The transverse-field Ising model on an 11-site fragment of the face-centred cubic lattice, at Γ = 4

With Pauli matrices on 11 sites, H = C − Γ Σ Xᵢ and C = Σ J ZᵢZⱼ over 22 bonds:
J = 2 on 1–4, 2–4, 3–4, 5–10, 6–10, 9–10
J = 1 on 1–2, 3–6, 3–7, 4–8, 5–9, 6–7, 7–8, 7–11, 8–11, 10–11
J = −1 on 1–3, 2–3, 4–7, 5–6, 6–9, 7–10
Bound the lowest energy E₀.

Bounds are rounded outwards (lower ones down, upper ones up), and the values g(b) are rounded down before they are summed. Errors come from the printed bounds.

C is least, −20, in 2 configurations, such as {4,7,10} down, which frustrates 1–2, 3–6, 5–9, 8–11. So −20 − 11×4 = −64 ≤ E₀ ≤ −44, the energy with every X = 1. Give each site half of its bonds' energy, of size at most ½Σ|J|. Xᵢ anticommutes with that, so E₀ ≥ −2×√(4² + 1.5²) − 4×√(4² + 2²) − 3×√(4² + 3²) − 2×√(4² + 4²) ≥ −52.747.

No off-diagonal element is positive, so E₀ ≥ min Hψ/ψ over configurations, for any ψ > 0 (Barta). Take ψ = r^(C/2) with r = 0.8862. If flipping site i raises C by 2bᵢ, then Hψ/ψ = Σ g(bᵢ) with g(b) = −b/2 − 4×0.8862ᵇ, which is at least −5.522 at b = 8, −4.938 at 6, −4.468 at 4, −4.284 at 3, −4.142 at 2, −4.045 at 1, −4 at 0, −4.014 at −1, −4.094 at −2, −4.248 at −3, −4.486 at −4, −5.258 at −6, −6.515 at −8. The worst configuration at 9 of the 19 values of C:
C | configurations | down spins of the worst | Hψ/ψ
−20 | 2 | {4,7,10} | 2g(8) + g(6) + 2g(4) + 4g(2) + 2g(1) ≥ −49.576
−18 | 8 | {1,2,3,8,10} | g(8) + 2g(6) + g(4) + g(3) + 4g(2) + g(1) + g(0) ≥ −48.763
−16 | 12 | {1,4,7,10} | g(8) + g(6) + 3g(4) + 3g(2) + 2g(1) + g(−2) ≥ −48.474
−8 | 88 | {1,2,4,7,10} | g(8) + g(6) + g(4) + 2g(2) + 2g(1) + 2g(0) + 2g(−4) ≥ −48.274
−4 | 152 | {4,7} | g(8) + 2g(4) + 2g(2) + g(1) + g(0) + g(−1) + 2g(−2) + g(−8) ≥ −49.504
−2 | 240 | {1,2,3,7,8} | g(6) + g(4) + 3g(2) + 2g(1) + 3g(−2) + g(−8) ≥ −48.719
4 | 226 | {3,4,7} | g(4) + 2g(2) + g(1) + 2g(0) + g(−1) + 2g(−2) + g(−4) + g(−8) ≥ −48
12 | 58 | {7} | g(2) + 2g(0) + 2g(−1) + 4g(−2) + 2g(−8) ≥ −49.576
16 | 10 | {} | 7g(−2) + 2g(−3) + 2g(−6) ≥ −47.67
The other 10 values of C give at least −48.63, so Barta's bound is E₀ ≥ −49.576.

The eigenvector certifies −46.80347 ≤ E₀ ≤ −46.80346. It has mean X ≈ 0.93, and weight ≈ 0.014 on the 2 minima of C. Optimized Barta and Rayleigh bounds, with sizes counted after symmetry, and errors from that upper end relative to the 2.80346 that it gains below −44:
  log ψ ∝ C (1 parameter): −49.571 (98.7%) and −46.746 (2.0%)
  a weight per bond (10 parameters): −47.761 (34%) and −46.781 (0.80%)
  + ZᵢZⱼ at distance 2 (18 parameters, 0.1 s): −47.190 (14%) and −46.8019 (0.056%)
  + all ZᵢZⱼ (21 parameters, 0.1 s): −47.149 (12%) and −46.8019 (0.056%)
  + any function of each bᵢ (36 parameters, 0.2 s): −46.839 (1.3%) and −46.8034 (<0.01%)
Minimizing ⟨H⟩ subject only to ⟨O†O⟩ ≥ 0 needs no enumeration. It gives −46.976 (6.2%; 68 moments) with O spanned by 1 and single Paulis, −46.976 (6.2%; 185 moments) with bond ZZ too and −46.8048 (0.048%; 1292 moments, 3 s) with all bond strings.

The two simple lower bounds at other fields, each retuned, with wC shared out among the sites and the rest bounded by C's minimum:
Γ | w | anticommutation ≥ | r | Barta ≥ | E₀ ≤
0.25 | 0.1 | −21.98 | 0.604 | −20.76 | −20.15
1 | 0.4 | −27.92 | 0.734 | −24.53 | −22.21
3 | 1 | −43.86 | 0.8572 | −40.14 | −36.88
10 | 1 | −113.88 | 0.9508 | −112.27 | −111.04